Heat-bath dynamics of the Blume–Emery–Griffiths chain

Each site of an infinite chain has a spin +, 0 or −. A configuration's weight has a factor 1/2 for each bond +− or −+, 1/2 for each spin 0 and 2 for each spin +. At rate 1 each site is redrawn given all the others. Bound the generator's gap Δ in equilibrium.

All bounds are rounded outwards (lower ones down, upper ones up). The percentage width comes from the printed bounds, as does the percentage after “at least”, which is rounded down.

Minus the generator is H = Σhᵢ, with projectors hᵢ = 1 − (conditional average over site i). In each context, with a dot for that site, the odds of +:0:− are
8:2:1 in +·+
4:1:1 in +·0 0·+
2:1:1 in +·− −·+
4:1:2 in 0·0
2:1:2 in 0·− −·0
1:1:2 in −·−

Path coupling gives Δ ≥ κ if a one-site difference between two copies always heals faster, by κ, than it spreads. The difference heals at rate 1, and spreads at the total variation by which it shifts a neighbour's law. When the site beyond is +, 0, −, that is:
difference | either side | worst total
+/0 | 5/66, 5/42, 3/20 | 3/10
+/− | 5/22, 4/15, 1/4 | 8/15
0/− | 1/6, 6/35, 3/20 | 12/35
So κ = 1 − 8/15 = 7/15.

H² is H plus anticommutators, and only nearby ones can be negative. They obey {hᵢ,hⱼ} ≥ −c(hᵢ + hⱼ), with c the largest canonical correlation below 1 between the two sites, given the rest. The leading cases, one for each nonzero value:
context | joint weights | c²
+··+ | [[16,4,2], [4,1,1], [2,1,1]] | 17424x² − 625x + 1 = 0, x = 0.0342
+··0 | [[16,4,4], [4,1,2], [2,1,2]] | 13860x² − 667x + 1 = 0, x = 0.0466
+··− | [[8,4,4], [2,1,2], [1,1,2]] | 10560x² − 536x + 1 = 0, x = 0.0488
0··0 | [[16,4,4], [4,1,2], [4,2,4]] | 11025x² − 694x + 1 = 0, x = 0.0615
0··− | [[8,4,4], [2,1,2], [2,2,4]] | 8400x² − 542x + 1 = 0, x = 0.0626
−··− | [[4,2,2], [2,1,2], [2,2,4]] | (400x − 1)(16x − 1) = 0, x = 1/16
So c ≤ 0.251: H² ≥ (1 − 2c)H gives Δ ≥ 0.498.

The transfer matrix on +, 0, − is [[4,1,1], [4,1,2], [2,1,2]]/2. From 4x³ − 14x² + 6x + 1 = 0 its top eigenvalue is 2.966, with left vector (1, 0.2836, 0.3986) and right (1, 1.134, 0.7972). Unrounded, these give P(++) = 0.4113, P(+0) = 0.1166, P(+−) = 0.0820, P(0+) = 0.1166, P(00) = 0.0331, P(0−) = 0.0465, P(−+) = 0.0820, P(−0) = 0.0465, P(−−) = 0.0654.

Upper bounds. A test function Σₓe^(ikx)uₓ gives Δ ≤ f/S, its Dirichlet form over its variance, per site. Below, [w] is 1 where the string w occurs and 0 elsewhere. For u = spin at k = 0, f sums probability × rate × |change|² over one direction of each move that contributes: +(0→+)+ 0.0693 × 8/11 × 1; +(0→+)0 0.0197 × 2/3 × 1; +(0→+)− 0.0276 × 1/2 × 1; +(−→+)+ 0.0347 × 8/11 × 4; +(−→+)0 0.0197 × 2/3 × 4; +(−→+)− 0.0276 × 1/2 × 4; +(−→0)+ 0.0347 × 2/11 × 1; +(−→0)0 0.0197 × 1/6 × 1; +(−→0)− 0.0276 × 1/4 × 1; 0(0→+)+ 0.0197 × 2/3 × 1; 0(0→+)0 0.00558 × 4/7 × 1; 0(0→+)− 0.00784 × 2/5 × 1; 0(−→+)+ 0.0197 × 2/3 × 4; 0(−→+)0 0.0112 × 4/7 × 4; 0(−→+)− 0.0157 × 2/5 × 4; 0(−→0)+ 0.0197 × 1/6 × 1; 0(−→0)0 0.0112 × 1/7 × 1; 0(−→0)− 0.0157 × 1/5 × 1; −(0→+)+ 0.0276 × 1/2 × 1; −(0→+)0 0.00784 × 2/5 × 1; −(0→+)− 0.0110 × 1/4 × 1; −(−→+)+ 0.0276 × 1/2 × 4; −(−→+)0 0.0157 × 2/5 × 4; −(−→+)− 0.0220 × 1/4 × 4; −(−→0)+ 0.0276 × 1/4 × 1; −(−→0)0 0.0157 × 1/5 × 1; −(−→0)− 0.0220 × 1/4 × 1. S is the Fourier sum of the covariances at all distances, and both come from unrounded values. The best few distinct bounds from each length of string, with k the best multiple of π/2 or π/3 for each u:
u | mean | covariance at distance 0, 1, … | k | S | f | Δ ≤
spin | 0.416 | 0.631, 0.140, 0.0312 | 0 | 0.990 | 0.571 | 0.577
[+] | 0.610 | 0.238, 0.0393, 0.00936 | 0 | 0.3405 | 0.2200 | 0.647
[−] | 0.194 | 0.156, 0.0278, 0.00650 | 0 | 0.229 | 0.144 | 0.629
[+] − [0] | 0.414 | 0.635, 0.0399, 0.0133 | 0 | 0.749 | 0.610 | 0.815
[++] | 0.411 | 0.242, 0.108, 0.0179 | 0 | 0.5052 | 0.4103 | 0.813
[−−] | 0.0654 | 0.0611, 0.0178, 0.00316 | 0 | 0.1048 | 0.1043 | 0.996
[+++] | 0.277 | 0.200, 0.110, 0.0492 | 0 | 0.540 | 0.523 | 0.969
[−−−] | 0.0220 | 0.0216, 0.00694, 0.00202 | 0 | 0.0404 | 0.0561 | 1.39
Optimizing u on 2, 3, 4, 5 sites (6, 18, 54, 162 parameters, 0.1 s) gives Δ ≤ 0.5742, 0.5735, 0.5735, 0.5735 at k = 0.

Lower bounds. Let εₘ be the least nonzero level of m consecutive terms with the worst fixed boundary. Terms more than 1 apart commute, so their products are ≥ 0, and ‖h‖ ≤ 1. Squaring the block and adding its translates, as Knabe did, then gives Δ ≥ (mεₘ − 1)/(m − 1). Gosset and Mozgunov's weights j(m + 1 − j) on the terms give (35/32)(ε₅ − 1/7) at m = 5. A semidefinite program also finds a γ for which H² − γH splits into positive m-term pieces and positive distant products, so Δ ≥ γ.
m | largest matrix | εₘ ≥ | that boundary | Knabe | Gosset–Mozgunov | unknowns in the program | γ | seconds
2 | 9 | 0.7497 | 0…− | 0.4994 | 0.4994 | 27 | 0.552 | 0.05
3 | 27 | 0.6624 | −…− | 0.4936 | 0.503 | 324 | 0.5712 | 0.1
4 | 81 | 0.6275 | −…− | 0.503 | 0.508 | – | not run | 0.03
5 | 243 | 0.6104 | −…− | 0.513 | 0.511 | – | not run | 0.3

So 0.5712 ≤ Δ ≤ 0.5735, a width of 0.40% of the upper bound. The level ε₅ exceeds Δ by at least 6.4%.